Is Seidl's plan optimal for four particles with a Gaussian repulsion?

On a continuous line, the unit cells from x = 0 to 9 have constant densities ρ = A 0.9, B 0.9, C 0.6, D 0.4, E 0.3, F 0.3, G 0.2, H 0.2, J 0.2. Pairs at distance d repel with w = exp(−d²/25). V is the least mean repulsion of any plan, a joint distribution of the 4 positions with density ρ.

Bounds on V are rounded outwards (lower ones down, upper ones up), and percentages come from the printed numbers. Numbers after “at least” are rounded down, and those after “within” up, as is the constant κ.

With ∫xρ = 12.2 and ∫x²ρ ≈ 60.533, the mean d² of a pair is at most (2/3)(60.533 − 148.84/4) ≈ 15.55, which would need a fixed centre of mass. As w is falling and convex in d², V ≥ 3.221.

The running totals of ρ are 0.9, 1.8, 2.4, 2.8, 3.1, 3.4, 3.6, 3.8, 4. Seidl's plan puts particles where they reach t, t + 1, t + 2 and t + 3, for t uniform in (0, 1), moving linearly through
t | positions | repulsion, at the unrounded positions
0 | 0, 1.11, 2.33, 4.67 | 4.524
0.1 | 0.11, 1.22, 2.5, 5 | 4.413
0.4 | 0.44, 1.56, 3, 6 | 4.084
0.6 | 0.67, 1.78, 3.5, 7 | 3.715
0.8 | 0.89, 2, 4, 8 | 3.379
0.9 | 1, 2.17, 4.33, 8.5 | 3.223
1 | 1.11, 2.33, 4.67, 9 | 3.073
Integrating over t gives V ≤ 3.85411. The plan would be optimal if w were convex in d, but w is concave below d ≈ 3.54. The tangent at d = 5.61 stays under w down to 0, and using it on that stretch makes w convex and gives V ≥ 3.47868. The two differ because neighbours come within 1.12.

A plan on cell centres becomes a continuous one, with the same distances, when all particles slide together across their cells. This one gives V ≤ 3.833:
probability | cells | d | repulsion, rounded
0.1 | AAEE | 0, 4, 4, 4, 4, 0 | 1.000 + 0.527 + 0.527 + 0.527 + 0.527 + 1.000 = 4.108
0.1 | AAEF | 0, 4, 5, 4, 5, 1 | 1.000 + 0.527 + 0.368 + 0.527 + 0.368 + 0.961 = 3.751
0.2 | ABDF | 1, 3, 5, 2, 4, 2 | 0.961 + 0.698 + 0.368 + 0.852 + 0.527 + 0.852 = 4.258
0.2 | ABDG | 1, 3, 6, 2, 5, 3 | 0.961 + 0.698 + 0.237 + 0.852 + 0.368 + 0.698 = 3.814
0.1 | ACCJ | 2, 2, 8, 0, 6, 6 | 0.852 + 0.852 + 0.077 + 1.000 + 0.237 + 0.237 = 3.255
0.2 | BBCH | 0, 1, 6, 1, 6, 5 | 1.000 + 0.961 + 0.237 + 0.961 + 0.237 + 0.368 = 3.764
0.1 | BCCJ | 1, 1, 7, 0, 6, 6 | 0.961 + 0.961 + 0.141 + 1.000 + 0.237 + 0.237 = 3.537

For a lower bound, take any plan and round each coordinate up or down at random, independently and without bias, to a mesh of spacing h. That adds a variance of h²/6 on average, so if w″ ≤ κ the repulsion rises by at most κh²/6 for each pair, or κh² in all. Here w″ peaks at d² = 37.5, and κ = 0.0358 suffices. Whatever the plan, each cell's weight goes equally to its ends, giving node occupations m. So for any potential u on the nodes, the rounded plan costs at least the mesh bound, Σmu + min(repulsion − Σu), minimized over all their configurations. For h = 1, with an optimal u rounded:
x = 0, 1, 2, 3, 4, 5, 6, 7, 8, 9: m = 0.45, 0.9, 0.75, 0.5, 0.35, 0.3, 0.25, 0.2, 0.2, 0.1; u = 1.384, 1.742, 1.944, 1.954, 1.809, 1.518, 1.102, 0.676, 0.291, 0
Rounded down, Σmu is 6.1830 and the minimum is −2.4123, with particles at 2, 2, 2 and 8.

Finer meshes, with upper bounds from sliding plans across cells of side h (the best of which stands for V in gap/V), give
h | nodes | mesh bound | κh², rounded up | V ≥ | V ≤ | gap/V | time
1 | 10 | 3.770 | 0.036 | 3.734 | 3.833 | 2.6% | 0.03 s
1/2 | 19 | 3.7956 | 0.0090 | 3.7866 | 3.8103 | 0.62% | 0.03 s
1/4 | 37 | 3.8018 | 0.0023 | 3.7995 | 3.8055 | 0.16% | 0.1 s
1/8 | 73 | 3.80340 | 0.00056 | 3.80284 | 3.80434 | 0.039% | 1 s
1/16 | 145 | 3.80382 | 0.00014 | 3.80368 | 3.80406 | 0.010% | 12 s

In the finest mesh plan, particles can coincide, and the centre of mass has variance 0.14, against 0.42 in Seidl's. A particle's mean distance to its nearest neighbour, by its cell, is (uncertified)
cell | A | B | C | D | E | F | G | H | J
Seidl's plan | 1.11 | 1.12 | 1.28 | 1.72 | 2.25 | 2.75 | 3.25 | 3.75 | 4.17
mesh plan | 0.92 | 0.67 | 0.54 | 1.74 | 0.56 | 1.62 | 3.60 | 4.92 | 5.41

The best of these bounds are 3.80368 ≤ V ≤ 3.80406, so Seidl's plan is too high by at least 1.3%. Changing the range in w = exp(−d²/s), and taking the better of the mesh h = 1/8 and the bounds from Seidl's plan:
s | V ≥ | V ≤ | Seidl's plan | which is
2.25 | 0.9432 | 0.9507 | 0.9507 | within 0.80%, but not proved optimal
9 | 2.4529 | 2.4560 | 2.4690 | too high by at least 0.52%
64 | 4.8540 | 4.8550 | 4.9048 | too high by at least 1.0%
225 | 5.61528 | 5.61560 | 5.63915 | too high by at least 0.41%